The octupole polarizability of a state bound exactly at threshold, in three dimensions

One particle moves in the 3D continuum with H = −½∇² + V and V = (120r² − 24)/(1 + r²)². The positive function ψ = (1 + r²)⁻⁸ solves Hψ = Eψ with E = 0, and so is the ground state. For W = r³ P₃(cos θ), bound α = 2⟨Wψ|(H − E)⁻¹|Wψ⟩/⟨ψ|ψ⟩ from both sides, using only averages in ψ. Bounds are rounded outwards. Widths are taken from the printed bounds; other table entries, intermediate steps and diagnostics use unrounded values.

As an exception, percentages come from the printed numbers.

The density ψ² has ⟨r⁴⟩ = 1/45, ⟨r⁶⟩ = 7/1035 and ⟨r⁸⟩ = 1/345. With u = rψ′/ψ, ⟨u²r⁴⟩ = 28/85, ⟨u²r⁶⟩ = 308/1955 and ⟨u²r⁸⟩ = 572/5865, and by parts ⟨2urᵏ⟩ = −(k + 3)⟨rᵏ⟩. The angular factor Y = P₃(cos θ) has mean square 1/7, and −r²∇²Y = 12Y.

For a trial response Fψ, the energy above E is ½⟨|∇F|²⟩, so Hylleraas's principle reads α ≥ ⟨4FW − |∇F|²⟩. With F = f(r)Y this is (1/7)⟨4fr³ − f′² − 12f²/r²⟩. The best multiple of r³ gives Kirkwood's α ≥ (1/7)×(14/1035)²/(7/15) = 4/71415 ≈ 5.601×10⁻⁵. Adding r⁵ gives the matrix [7/15, 21/115; 21/115, 37/345] and source v = (14/1035, 2/345), so f = 5r³/213 + r⁵/71 and α ≥ (1/7)×(88/220455) = 88/1543185 ≈ 5.7024×10⁻⁵.

From above, take any flow J that carries the induced charge, −∇·(ψ²J) = 2ψ²W. Then ⟨4FW − |∇F|²⟩ = ⟨|J|² − |J − ∇F|²⟩, so α ≤ ⟨|J|²⟩ (Thomson's principle), with no need for a gap. For J = aY r̂ + br∇Y, any a(r) fixes 12b = 2r⁴ + ra′ + (2 + 2u)a, and α ≤ (1/7)⟨a² + 12b²⟩. A purely angular flow gives α ≤ (1/21)⟨r⁸⟩ = 1/7245 ≈ 0.0001381. For a = cr², the bound is (1/84)[4/345 − 2×(14/207)c + Bc²], with B = 4×(28/85) − 28×(1/45) = 532/765. At c = 85/874 it is α ≤ 2269/37992780 ≈ 5.973×10⁻⁵. Two terms have B = [532/765, 518/1955; 518/1955, 172/1173] and the source 5v, so a = 5r²/71 + 5r⁴/71 and α ≤ 88/1543185 ≈ 5.7025×10⁻⁵.

With n terms on each side (powers 3, 5, 7, 9, … in f, and one lower in a):
n | ms | α ≥ | α ≤ | width/α
1 | 0.8 | 0.0000560 | 0.0000598 | 6.7%
2 | 2 | 88/1543185 | 88/1543185 | 0

The bounds meet, so J = ∇F and α is exact. Kirkwood's value, 4/71415, is 1.8% too low. The continuum starts at E itself, so no bound that divides by a gap applies.